Local energies of the spin-1 Heisenberg dimerized J₁–J₂ chain with rhombic anisotropy and biquadratic exchange

Each cell n ∈ ℤ has spins aₙ and bₙ of length 1 (ħ = 1), and

H = Σₙ [−aₙ·bₙ + 0.5 bₙ·aₙ₊₁ + 2 (aₙ·aₙ₊₁ + bₙ·bₙ₊₁) − 0.5 [(aˣₙ)² − (aʸₙ)² + (bˣₙ)² − (bʸₙ)²] + 0.2 (aₙ·bₙ)²].

Bound the ground-state energy per cell, e, by Barta's inequality with Jastrow functions.

Bounds are rounded outwards (lower ones down, upper ones up), but values after ≈ are rounded to the nearest. Gaps come from the printed bounds.

No pattern of turns by π about z, repeating every one or two cells, makes all off-diagonal elements negative. So replace each by minus its size, which gives an energy e′ ≤ e. The gaps below include e − e′. The ground state is then nonnegative, so for any ψ > 0, e′ is an average of the local energy Hψ/ψ per cell over configurations, and at least its minimum. For spins of length s and z component m, put ψ = φ Π √binomial(2s, s + m). A step from m to m ± 1 then contributes s ∓ m in place of a square root. A pattern lists the sites in the order a₁, b₁, a₂, … and repeats. In patterns, +, 0 and − are m = 1, 0 and −1.

For φ = 1 the local energy is 2.7 on ++, −1.8 on +0, 0.3 on +−, −5.3 on 00, −10.55 on ++0−, −15.3 on ++−− and −13.7 on +−−+, and a search of all patterns finds nothing lower than −15.3.

For φ = Πₙ u^((aᶻₙ)² + (bᶻₙ)²), lowering aᶻₙ and raising bᶻₙ multiplies φ by u^(−2aᶻₙ + 2bᶻₙ + 2); lowering bᶻₙ and raising aᶻₙ₊₁, by u^(−2bᶻₙ + 2aᶻₙ₊₁ + 2); lowering aᶻₙ and raising aᶻₙ₊₁, by u^(−2aᶻₙ + 2aᶻₙ₊₁ + 2); lowering bᶻₙ and raising bᶻₙ₊₁, by u^(−2bᶻₙ + 2bᶻₙ₊₁ + 2); lowering aᶻₙ twice, by 1; lowering bᶻₙ twice, by 1; lowering aᶻₙ twice and raising bᶻₙ twice, by 1 (with the values before the move).

pattern | local energy | at u = 7/5
++ | 2.7 | 2.7000
+0 | 0.2 − 2u² | −3.7200
+− | 3.7 − 3.4u⁻² | 1.9653
00 | 0.4 − 5.7u² | −10.7720
++−− | −6.3 − 9u⁻² | −10.8918
+0−0 | −3.8 − 4u⁻² − 2u² | −9.7608

Each piece of the local energy depends on at most three consecutive spins, so a configuration is a path through overlapping words, and the lowest is a cycle. The table shows a few, including the lowest from a search of them all, the pattern ++−−, so e ≥ −5337/490 ≈ −10.8918.

For φ = Πₙ u^((aᶻₙ)² + (bᶻₙ)²) v^(aᶻₙbᶻₙ) w^(bᶻₙaᶻₙ₊₁):

pattern | local energy | at u = 25/18, v = 11/8, w = 16/13
++ | 3.7 − v⁻²w⁻² | 3.3508
+0 | 1.7 − w − 0.5v − 2u² | −4.0763
+− | 4.9 − 2.4u⁻²vw² − u⁻²v²w − 0.2w⁴ − v²w² | −2.2205
00 | 0.4 − 1.2u²v⁻¹ − 0.5u²w⁻¹ − 4u² | −9.78321
++−− | −5.3 − u⁻²v⁻²w − 8u⁻²v⁻²w² − v⁻²w² | −9.7615
+−−+ | −2.1 − 2.4u⁻²vw⁻² − 8u⁻²v²w⁻² − 0.2w⁻⁴ − v²w⁻² | −9.7408
+0−+0− | −59/30 − (1/3)(u⁻²w + w² + v²) − 0.8u⁻²v − (8/3)u⁻²vw − (4/3)(v⁻¹w² + v²w⁻¹) | −9.7412

With words of five spins, the search finds no cycle below the pattern 00, so e ≥ −9.7833.

For φ = Πₙ u^((aᶻₙ)² + (bᶻₙ)²) v^(aᶻₙbᶻₙ) w^(aᶻₙaᶻₙ₊₁ + bᶻₙbᶻₙ₊₁) t^(bᶻₙaᶻₙ₊₁):

pattern | local energy | at u = 12/11, v = 13/12, w = 10/13, t = 10/11
++ | 3.7 − v⁻²w⁻⁴t⁻² | 0.7553
+0 | 2.2 − 0.5(w⁻⁴ + vw⁻²) − w⁻²t − 2u²w⁻¹ | −4.7740
+− | 4.9 − 2.4u⁻²vw⁻⁴t² − u⁻²v²w⁻⁴t − 0.2w⁻⁸t⁴ − v²w⁻⁴t² | −6.7019
00 | 0.4 − 1.2u²v⁻¹ − 4u²w⁻¹ − 0.5u²t⁻¹ | −7.7612
++−− | −5.3 − 8u⁻²v⁻²w³t² − u⁻²v⁻²w⁴t − v⁻²w⁴t² | −7.9291
+−−+ | −2.1 − 2.4u⁻²vw⁴t⁻² − 8u⁻²v²w³t⁻² − 0.2w⁸t⁻⁴ − v²w⁴t⁻² | −7.9037
+0+−−0−+ | 0.55 − 2u⁻²vw⁻¹t⁻¹ − 1.2u⁻²vt⁻¹ − w⁻¹t⁻² − 0.35t⁻² − v²w⁻¹ − 0.25v²t⁻² − 0.5v² | −7.7191
+−+−−+−+ | 1.2 − 2.4u⁻²v − 4u⁻²v²w⁻¹ − 0.5(u⁻²v²t + v²t⁻² + v²t²) | −7.7560

With words of seven spins, the search finds no cycle below the pattern ++−−, so e ≥ −7.9291.

A matrix-product state of bond dimension 32 gives e ≤ −6.732. Each row below optimizes one factor for every product of z components of its type and of even degree. Distances count places in the order above. The factors printed above were simplified, so a row of the same type can do better. A gap is the distance to −6.732 as a fraction of that bound's depth below the infinite-temperature energy of 4/15.

products | factors | e ≥ | gap | some lowest patterns | time
one site | 2 | −10.858 | 59% | 00, ++−− | 0.02 s
pairs, distance ≤ 1 | 4 | −9.762 | 43% | 00, ++−−, +−−+ | 0.03 s
pairs, distance ≤ 2 | 6 | −7.822 | 16% | 00, ++−−, +0+−−0−+ | 0.08 s
pairs, distance ≤ 3 | 8 | −7.533 | 11% | 00, ++−−, +−−+ | 0.8 s
degree ≤ 4, distance ≤ 1 | 6 | −9.657 | 42% | 00, ++−−, +0−0 | 0.03 s
degree ≤ 4, distance ≤ 2 | 16 | −7.504 | 11% | ++−−, +0−0, +−−+ | 0.2 s

So local energies and that state give −7.504 ≤ e ≤ −6.732. The lower bound comes from the optimized factors of the row “degree ≤ 4, distance ≤ 2”, by a separate certificate that is not printed. For comparison, locally translation-invariant density matrices on five spins give e ≥ −7.590 (0.4 s).